An acceptor in a spherical valence band

The Luttinger parameters are γ₁ = 1 and γ₂ = γ₃ = 0.25. With spin-3/2 matrices J, in effective atomic units, H = 0.8125p² − 0.25(p·J)² − 1/r. Enclose E, the second level with total angular momentum F = 7/2 and even parity, in the 3D continuum.

Bounds are rounded outwards (lower ones down, upper ones up). Gaps and percentages come from the printed numbers.

The bands' inverse masses are 0.5 and 1.5. The kinetic energy is ½p·Gp for a 12×12 matrix G, whose symmetric choice has eigenvalues 0 (×4), 1.25 (×6) and 2.25 (×2). The momenta commute, so ½iε_abc J_c can be added to G_ab for free, which makes them 0.5 (×10) and 3.5 (×2).

The kinetic energy is at least 0.25p², and the sector's second Coulomb level has n = 4, so E ≥ −1/(2·0.5·4²) ≥ −0.06250.

To prove E ≥ ε, show that H − ε has at most one negative eigenvalue. For a share t of the kinetic energy, write H − ε = [t(p² + λ²)/2 − 1/r] + W. The bracket is diagonal in the Sturmians, which are Coulomb functions with the common exponent λ and ⟨1/r⟩ = 1. Its entries are tλn − 1, with n = radial nodes + ℓ + 1, so only the first few are negative. W is a sum of squares ‖Xψ‖². Projecting each Xψ on a few Sturmians can only lower it, and leaves a finite matrix (Bazley–Fox).

Take t = 0.49, λ = 0.43 and ε = −0.04531, so that W = ½p·(G − 0.49)p + 0.0000095. Drop the last term, which is positive. Let c₁ to c₈ be ψ's coefficients on (nℓ) = 3d, 4d, 5d, 5g, 6d, 6g, 7d, 7g. The bracket is nonnegative on all others, and on these it gives
  −0.3679c₁² − 0.1572c₂² + 0.0535c₃² + 0.0535c₄² + 0.2642c₅² + 0.2642c₆² + 0.4749c₇² + 0.4749c₈².
Projected on n ≤ 6, the term in p·(G − t)p adds
  0.4176(c₁ + 0.3844c₂ − 0.06379c₃ + 0.9421c₄ − 0.1250c₅ + 0.3575c₆ − 0.06250c₇ + 0.1397c₈)²
  + 0.4626(c₂ + 0.4018c₃ − 0.04915c₄ − 0.3252c₅ + 0.9300c₆ − 0.1626c₇ + 0.3635c₈)²
  + 0.4220(c₃ − 0.1223c₄ + 0.005346c₅ − 0.001013c₆ − 0.4047c₇ + 0.9048c₈)²
  + 0.01613(c₄ + 0.2089c₆ − 0.04576c₈)²
  + 0.005514(c₅ − 0.1895c₆ + (2/3)c₇ − 0.4444c₈)²
  + 0.01209(c₆ + (√22/11)c₈)²
  + 0.002150(c₇)²
  + 0.009593(c₈)².
The sum has the diagonal 0.0497, 0.367, 0.552, 0.448, 0.325, 0.731, 0.562, 0.903. Eliminating c₈ down to c₁ gives the pivots 0.903, 0.524, 0.690, 0.290, 0.425, 0.282, 0.012, −0.318. With only one negative pivot, E ≥ −0.04531.

Now every square is projected on n ≤ N + 1. The upper bound is Rayleigh–Ritz's on n ≤ N, with its own λ, and both are checked in interval arithmetic.
N | functions | λ | t | lower | upper | gap/binding | seconds, given λ
4 | 2 | 0.45 | 0.45 | −0.0458 | −0.027 | 0.43 | 0.1
5 | 4 | 0.4 | 0.498 | −0.0446 | −0.032 | 0.29 | 0.1
7 | 8 | 0.4 | 0.498 | −0.043436 | −0.04313 | 0.0071 | 0.1
9 | 12 | 0.4 | 0.498 | −0.043358 | −0.043315 | 9.9e-4 | 0.2
12 | 18 | 0.6 | 0.24 | −0.0433404 | −0.04333829 | 4.9e-5 | 0.2
16 | 26 | 0.6 | 0.24 | −0.04333890 | −0.043338707 | 4.5e-6 | 0.2
22 | 38 | 0.8 | 0.13 | −0.0433387464 | −0.0433387364 | 2.3e-7 | 0.2
The binding energy obeys 0.0433387364 ≤ −E ≤ 0.0433387464, and relative gaps use its lower end. The earlier lower bounds fall short of the best upper one by 44% (heaviest mass) and 4.5% (the worked projection).

The best Ritz function's moments (uncertified) are ⟨1/r⟩ ≈ 0.0867, ⟨r⟩ ≈ 14.8 and ⟨p²⟩ ≈ 0.156. The weights of ℓ = 2 and 4 are 0.7199 and 0.2801.

Other levels, bounded the same way:
sector | level | lower | upper | level − E ≥ | ≤
F = 3/2, even | 1 | −0.649291 | −0.649269 | −0.605953 | −0.605930
F = 3/2, odd | 1 | −0.234043 | −0.234032 | −0.190705 | −0.190693
F = 5/2, odd | 1 | −0.156309 | −0.156296 | −0.112971 | −0.112957
F = 7/2, even | 1 | −0.071117 | −0.071115 | −0.027779 | −0.027776

Varying a factor on γ₂ and γ₃:
factor | binding at least | at most
0.3 | 0.031264 | 0.031265
0.6 | 0.034099 | 0.034100
0.9 | 0.040230 | 0.040233
1 | 0.043338 | 0.043339